The best order of 6 unequal inverse-square repellers on a ring

6 classical particles move on a circle of radius 1: 3 of kind A (charge q = 2), 2 of kind B (charge q = 3) and 1 of kind C (charge q = 9). A pair at chord distance r adds qq′/r². Find the order in the ground state, and enclose its energy E₀.

Bounds, including the cost of other orders, are rounded outwards (lower ones down, upper ones up), and the closest rival's energy down and its slack up. Percentages come from the printed bounds.

Clusters first. Each pair is best off diametrically opposite, which gives AA 3 × 1, AB 6 × 1.5, AC 3 × 4.5, BB 1 × 2.25, BC 2 × 6.75. So E₀ ≥ 41.25. The sum of a triple's three such pair energies has the minimum (certified as below) AAA 4.000 (×1), AAB 5.303 (×6), AAC 12.541 (×3), ABB 6.956 (×3), ABC 16.113 (×6), BBC 20.250 (×1). Each pair lies in 4 triples, and dividing the total by 4 gives E₀ ≥ 52.80. The 15 clusters of 4, divided by 6, give 64.23. The 6 clusters of 5, divided by 4, give 75.66.

In a fixed cyclic order a pair's angle θ stays between 0 and 2π, and with r = 2 sin(θ/2) its energy has a second derivative of at least (1/8)qq′. Under shifts δ with Σqδ = 0, the pairs' Taylor terms ½ × (1/8)qq′(δ − δ′)² add up to (21/16)Σqδ², as Σq = 21. So trial angles with net torques G (per radian) bound their whole order by E ≥ E_trial − Σ (4/21)G²/q. Take ABABAC at 0, 53.3, 105.4, 157.6, 210.8, 285.4 degrees. For each later particle, a row gives the distance, the pair energy and the torque on that particle, each calculated from the angles.
A₁ | 0.897, 7.45573, 14.856 | 1.591, 1.58033, 1.204 | 1.962, 1.55881, 0.309 | 1.928, 1.07587, −0.296 | 1.212, 12.25417, −16.086
B₂ | 0.878, 7.77777, 15.912 | 1.579, 3.60866, 2.804 | 1.962, 1.55935, 0.31 | 1.797, 8.36283, −4.088
A₃ | 0.88, 7.75008, 15.82 | 1.591, 1.58033, 1.204 | 2, 4.5, 0
B₄ | 0.896, 7.48174, 14.941 | 1.796, 8.36998, 4.1
A₅ | 1.212, 12.25417, 16.086
particle | G | slack
A₁ | 0.013 | 1.6×10⁻⁵
B₂ | −0.082 | 0.00043
A₃ | 0.092 | 0.00081
B₄ | −0.108 | 0.00074
A₅ | 0.073 | 0.00051
C₆ | 0.012 | 3.0×10⁻⁶
The rows' pair energies sum to 23.92491 + 21.30861 + 13.83041 + 15.85172 + 12.25417. The minimum for ABABAC is therefore in [87.1673, 87.1699].

trial for ABABAC | lower | upper | gap/E₀
equal spacing | 8 | 93 | 98%
equilibrium rounded to 5° | 81.0 | 87.4 | 7.3%
equilibrium rounded to 1° | 86.97 | 87.19 | 0.25%
equilibrium rounded to 0.1° | 87.1673 | 87.1699 | 0.0030%
Measured from the final upper bound, the cluster bounds leave 53%, 39%, 26% and 13%.

The closest rival, AABBAC, taken at 0, 47.3, 99.4, 157.8, 211.2, 285.9, has the torques 0.0385, −0.0865, 0.0869, −0.0735, 0.077, −0.0423, so it can't go below its energy less its slack, 87.17904 − 0.00228 = 87.17676. Certifying all 6 orders (up to rotation and reflection) at their equilibria, in interval arithmetic, took 0.02 s.
rank | order | spacings, each to the nearest degree | E, at least
1 | ABABAC | 53, 52, 52, 53, 75, 75 | 87.169735
2 | AABBAC | 47, 52, 58, 53, 75, 74 | 87.17895
3 | AABABC | 47, 52, 52, 53, 82, 74 | 87.505
4 | AABACB | 46, 52, 53, 74, 82, 52 | 87.578
5 | AAABBC | 47, 46, 52, 59, 82, 74 | 87.646
6 | AAABCB | 46, 46, 52, 82, 82, 52 | 88.006
The first equilibrium's energy is at most 87.169736. So 87.169735 ≤ E₀ ≤ 87.169736, and the ground state is ABABAC. Any inequivalent order costs at least 0.0092 more, about 0.011% of E₀.